Ground-state energy in 4 dimensions of matter with the exponential repulsion exp(−r)

Identical classical particles lie in 4 dimensions at mean density 1, with the pair energy v(r) = exp(−r). Bound e₀, the infimum of the energy per particle e over all periodic configurations, with any cell and any number of particles in it.

Bounds are rounded outwards (lower ones down, upper ones up). Gaps come from the printed bounds.

The potential is a mixture of Gaussians, v = ∫ exp(−τr²) dμ with dμ = 0.5 exp(−0.25/τ) dτ/√(πτ³). Each is positive and has a positive transform, so it contributes at least the larger of 0 and [(π/τ)² − 1]/2. So split v at τ = π into the narrow part s and the wide part w, with ŵ(k) = ∫₀^π (π/τ)² exp(−π²k²/τ) dμ. Poisson summation gives
e = b + ½ Σ n s(r) + ½ Σ m ŵ(k),
where n is the mean number of partners at distance r, m ≥ 0 is the Bragg intensity at |k| > 0 (1 for each reciprocal vector of a lattice), and transforms use exp(−2πik·x). Both sums are nonnegative, as in Onsager's argument, so e₀ ≥ b = [ŵ(0) − w(0)]/2 ≈ (118.37509986 − 0.68993573)/2, which rounds down to 58.8425820.

Crystals, with both sums taken over all shells and their tails bounded:
crystal | first two r (n) | ½ Σ n s | first two k (m) | ½ Σ m ŵ | e, at most
D₄ | 1.189 (24), 1.682 (24) | 0.0036784 | 1.189 (24), 1.682 (24) | 0.0062954 | 58.852556
A₄* | 1.094 (10), 1.34 (20) | 0.0042183 | 1.156 (20), 1.636 (30) | 0.0072008 | 58.854002
A₄ | 1.156 (20), 1.636 (30) | 0.004104 | 1.094 (10), 1.34 (20) | 0.007609 | 58.854295
ℤ⁴ | 1 (8), 1.414 (24) | 0.006319 | 1 (8), 1.414 (24) | 0.012739 | 58.861640

The sums can't both be small. For any radial Schwartz function g, Σ n g(r) − Σ m ĝ(k) = ĝ(0) − g(0), so g ≤ s and ĝ ≥ −ŵ give Cohn and Kumar's bound e₀ ≥ b + [ĝ(0) − g(0)]/2. One shell, the same in r and k, satisfies this identity for every cubic in x = πr² times e⁻ˣ if x² − 6x + 6 = 0 and n = m = eˣ/(x − 1). The larger root is x = 4.732, so r = 1.2273 and n = 30.42. A cubic can thus gain at most (30.42/2)(0.0002167 + 0.0003610), which rounds up to 0.00879. With x = πr² and y = πk², the transform takes x, x², x³ times e⁻ˣ to 2 − y, 6 − 6y + y², 24 − 36y + 12y² − y³ times e⁻ʸ. So
g = (−0.0211 + 0.00127x + 0.00646x² − 0.000992x³) e⁻ˣ has
ĝ = (−0.003608 − 0.004318y − 0.005444y² + 0.000992y³) e⁻ʸ.
Interval arithmetic proves both inequalities for this pair, which gains 0.008746: e₀ ≥ 58.8513.

Optimized polynomials, verified in the same way. Gaps are relative to the correlation energy, 0.3650, by which the upper bound undercuts the 59.2176 of uncorrelated particles. The shells (uncertified) are the first with a weight over 0.001 in the relaxed optimum, the cheapest n, m ≥ 0 that obey Poisson's formula to that degree. No configuration need have them.
degree | r (n) | k (m) | lower bound | gap | seconds
3 | 1.227 (30.4) | 1.227 (30.4) | 58.85136 | 0.33% | 0.1
7 | 1.207 (26.9), 1.938 (101) | 1.207 (26.9), 1.938 (101) | 58.852038 | 0.14% | 0.2
11 | 1.204 (26.5), 1.904 (83.1) | 1.205 (26.5), 1.904 (83.1) | 58.852101 | 0.12% | 0.2
19 | 1.204 (26.4), 1.891 (76.1) | 1.204 (26.4), 1.891 (76.1) | 58.852121 | 0.12% | 0.3
31 | 1.204 (26.4), 1.89 (75.7) | 1.204 (26.4), 1.89 (75.7) | 58.852122 | 0.12% | 0.4
So 58.852122 ≤ e₀ ≤ 58.852556.

On the D₄ crystal, the slack n (s − g)/2 or m (ŵ + ĝ)/2 of the last g is shared as 4.1% at r = 1.189, 36.9% at r = 1.682, 6.5% at r = 2.06, 5.3% at k = 1.189, 39.7% at k = 1.682, 6.7% at k = 2.06 and 0.8% farther out.

With the g of degree 31, Σ n (s − g) is at most twice the gap of 0.000434 in any configuration at least as good as the best crystal here. For r ≤ 0.95, s − g ≥ 0.0014, so a particle averages at most 0.62 partners there, where an ideal gas has 4.0.